Extinction rate of a population with double branching and drift

Each site of an infinite chain is empty (0) or holds a particle (1). Strings of adjacent sites change as follows:
1 → 0 at rate 1
010 → 111 at rate 0.25
01 → 10 at rate 1
Bound the gap α above the empty state: the supremum of the rates at which the mean particle number decays exponentially from every finite start.

Bounds are rounded outwards (lower ones down, upper ones up). Percentages come from the printed bounds.

Let [w] count the occurrences of a pattern w, with * for any site, and let a prime denote the expected rate of change. Empty sites can be eliminated, as in [10] = [1] − [11]. Then
[1]′ = −0.5[1] − [11] + 0.5[111]
[11]′ = 0.5[1] − 4[11] + 1.5[1*1] − 0.25[1*11] − 0.25[11*1] + 0.5[1111]
[1*1]′ = 0.25[1] + 0.5[11] − 4[1*1] + 0.25[111] + 1.5[1**1] − 1.25[1*11] + 0.75[11*1] − 0.25[1**11] + 0.25[1*111] − 0.25[11**1] + 0.25[111*1]
[111]′ = 0.25[1] − 0.5[11] + 0.5[1*1] − 4.25[111] + [11*1] − 0.5[11*11] + 0.5[11111]

Lower bounds. These equations need not close. It is enough to find a combination F, at least a multiple of the particle number, with F′ ≤ −γF in every finite configuration; then α ≥ γ.
- F = [1] has F′ = −0.5[1] − [11] + 0.5[111]. On the configurations 1, 11, 101, 111, 1001, 1011, 1101, 1111, −F′/F is 0.50, 1.00, 0.50, 1.00, 0.50, 0.83, 0.83, 1.00. In general −F′ − 0.5F = 0.5[11] + 0.5[011] ≥ 0, so α ≥ 0.5.
- F = 15[1] − 4[11] = 11[1] + 4[01] has F′ = −9.5[1] + [11] − 6[1*1] + 7.5[111] + [1*11] + [11*1] − 2[1111]. On the configurations 1, 11, 101, 111, 1001, 1011, 1101, 1111, −F′/F is 0.63, 0.69, 0.83, 0.68, 0.63, 0.79, 0.79, 0.67. In general −F′ − 0.63F = 0.05[1] + 0.02[11] + 0.5[011] + 5[101] + [0011] + [0101] ≥ 0, so α ≥ 0.63.
- F = 10[1] − 3[11] − [1*1] + [111] = 7[1] + 2[01] + [001] has F′ = −6.5[1] + [11] + 0.5[111] − 1.5[1**1] + 2[1*11] + [11*1] − 1.5[1111] + 0.25[1**11] − 0.25[1*111] + 0.25[11**1] − 0.5[11*11] − 0.25[111*1] + 0.5[11111]. On the configurations 1, 11, 101, 111, 1001, 1011, 1101, 1111, −F′/F is 0.65, 0.71, 0.68, 0.71, 0.73, 0.69, 0.73, 0.71. In general −F′ − 0.65F = 0.45[11] + 0.65[101] + 0.25[0011] + 1.25[1001] + 0.5[1101] + 0.25[00011] + 0.25[01001] ≥ 0, so α ≥ 0.65.

Upper bounds. Ending the process once its particles span more than 3 sites only speeds the decay. The shapes 1, 11, 101, 111 then have the generator G = [[−1.25,0,0,0.25], [2,−3,1,0], [2,1,−4.5,0], [0,2,1,−4]]. The vector f = (21, 30, 20, 26) has −Gf = (19.75, 28, 18, 24) ≤ 0.941f, so α ≤ 0.941. Widths 2, 4, 6, 9, 12 with f optimized give 1.25, 0.807, 0.712, 0.6816, 0.67722 (the last in 4 s).

An F with F′ ≥ −γF likewise gives α ≤ γ. Linear programs over the patterns up to each length, verified in integers, give:
length | α ≥ | α ≤ | seconds
1 | 0.500 | 1.00 | 0.2
2 | 0.633 | 0.892 | 0.2
3 | 0.6677 | 0.771 | 0.2
4 | 0.6745 | 0.722 | 0.2
5 | 0.6760 | 0.699 | 0.3
6 | 0.67639 | 0.688 | 0.7
8 | 0.67649 | 0.6795 | 11

So 0.67649 ≤ α ≤ 0.67722, a width of 0.11% of the upper bound. Counts of single sites reach 74% of the upper bound.